The Neumann gap of a polyomino of 20 squares

· · · · A · ·
· · · B C D ·
· E · F G H I
J K L M N O ·
P Q · R S · ·
· T · · · · ·

With ∂ψ/∂n = 0 on the boundary of these 20 unit squares, the continuum −∇² has λ₁ = 0. Bound λ₂. Refine the bounds with high-order elements.

Bounds are rounded outwards (lower ones down, upper ones up). Widths come from the printed bounds.

Let m be the mean of ψ on a square. Over adjacent pairs, Σ(m − m′)² ≤ ∫|∇ψ|², and the variance within the squares is at most ∫|∇ψ|²/π². Adding the variances between and within them gives 1/λ₂ ≤ 1/a + 1/π², where a is the gap of the squares' graph Laplacian.

Dropping CG, DH, GN, HO, PQ and RS leaves a tree. Join every pair of squares by its path. By Cauchy–Schwarz, 20/a is at most the largest total length of the paths through one link.

link | smaller side | sizes | each side's summed distances to it | total length
FM | ABCDFGHI | 8, 12 | 15, 26 | 8×12 + 12×15 + 8×26 = 484
LM | EJKLPQT | 7, 13 | 13, 29 | 7×13 + 13×13 + 7×29 = 463
KL | EJKPQT | 6, 14 | 7, 42 | 6×14 + 14×7 + 6×42 = 434
BF | ABCD | 4, 16 | 5, 44 | 4×16 + 16×5 + 4×44 = 320
BC | ACD | 3, 17 | 2, 60 | 3×17 + 17×2 + 3×60 = 265
FG | GHI | 3, 17 | 3, 47 | 3×17 + 17×3 + 3×47 = 243
MN | NOS | 3, 17 | 2, 44 | 3×17 + 17×2 + 3×44 = 217
GH | HI | 2, 18 | 1, 64 | 2×18 + 18×1 + 2×64 = 182
JK | JP | 2, 18 | 1, 60 | 2×18 + 18×1 + 2×60 = 174
KQ | QT | 2, 18 | 1, 60 | 2×18 + 18×1 + 2×60 = 174
HI | I | 1, 19 | 0, 82 | 19 + 82 = 101
AC | A | 1, 19 | 0, 78 | 19 + 78 = 97
CD | D | 1, 19 | 0, 78 | 19 + 78 = 97
JP | P | 1, 19 | 0, 78 | 19 + 78 = 97
QT | T | 1, 19 | 0, 78 | 19 + 78 = 97
EK | E | 1, 19 | 0, 62 | 19 + 62 = 81
NO | O | 1, 19 | 0, 62 | 19 + 62 = 81
NS | S | 1, 19 | 0, 62 | 19 + 62 = 81
MR | R | 1, 19 | 0, 48 | 19 + 48 = 67

So a ≥ 5/121 and λ₂ ≥ 0.0411. The full Laplacian has the diagonal (1, 2, 4, 2, 1, 3, 4, 4, 1, 2, 4, 2, 4, 4, 2, 2, 3, 2, 2, 1). With 0.0849 taken off it, the pivots are 0.915, 1.92, 2.30, 1.48, 0.915, 2.24, 2.61, 2.50, 0.514, 1.92, 2.30, 1.48, 2.56, 2.61, 0.288, 1.21, 0.772, 0.463, −12.3, 7.7×10⁻⁵. Only S's is negative, so a > 0.0849 and λ₂ ≥ 0.0841. From above, try a bilinear ψ with these corner values:

  ·   ·   ·   · −14 −14   ·   ·
  ·   ·   · −11 −13 −13 −13   ·
  ·  17  18 −10 −10 −12 −13 −14
 22  19  14  −1  −8 −11 −13 −14
 22  21  15   0  −6  −9 −11   ·
 23  22  23  −5  −6  −7   ·   ·
  ·  24  24   ·   ·   ·   ·   ·

Summed from A to T, ∫|∇ψ|² = (6 + 34 + 34 + 4 + 66 + 304 + 52 + 16 + 6 + 34 + 196 + 1356 + 268 + 78 + 48 + 12 + 208 + 136 + 34 + 16)/6 = 1454/3, ∫ψ² = (6564 + 4372 + 5200 + 5854 + 10428 + 2032 + 3808 + 5410 + 6564 + 15892 + 10810 + 2442 + 640 + 2640 + 4380 + 17430 + 14854 + 712 + 1780 + 19468)/36 = 35320/9 and ∫ψ = 3/4. Without its mean, ψ gives λ₂ ≤ 0.124. On triangles of diameter h, Crouzeix–Raviart elements with Liu's correction, and conforming linear ones, give these lower and upper bounds:

h | edges | lower | upper | width/upper | time
1 | 135 | 0.093 | 0.125 | 26% | 10 ms
1/2 | 510 | 0.101 | 0.114 | 11% | 20 ms
1/4 | 1980 | 0.1047 | 0.1098 | 4.6% | 40 ms
1/8 | 7800 | 0.1062 | 0.1083 | 1.9% | 0.3 s (also bounding λ₃ to λ₆)

The finest mesh also proves λ₃ ≥ ρ = 0.56. For a normalized trial state u of energy Λ < ρ and a field σ with div σ = −Λu and σ·n = 0 on the walls, let η² = ∫|σ − ∇u|². Lehmann–Goerisch gives 1/λ₂ ≤ 1/Λ + ρη²/(Λ²(ρ − Λ)).

degree | triangles | η² | lower | upper Λ | width/upper | time
2 | 80 | 0.00403 | 0.1051 | 0.109995 | 4.5% | 20 ms
3 | 344, graded | 5.05×10⁻⁵ | 0.107173 | 0.107236 | 0.059% | 60 ms
4 | 608, graded | 1.45×10⁻⁶ | 0.1071985 | 0.10720034 | 0.0017% | 0.1 s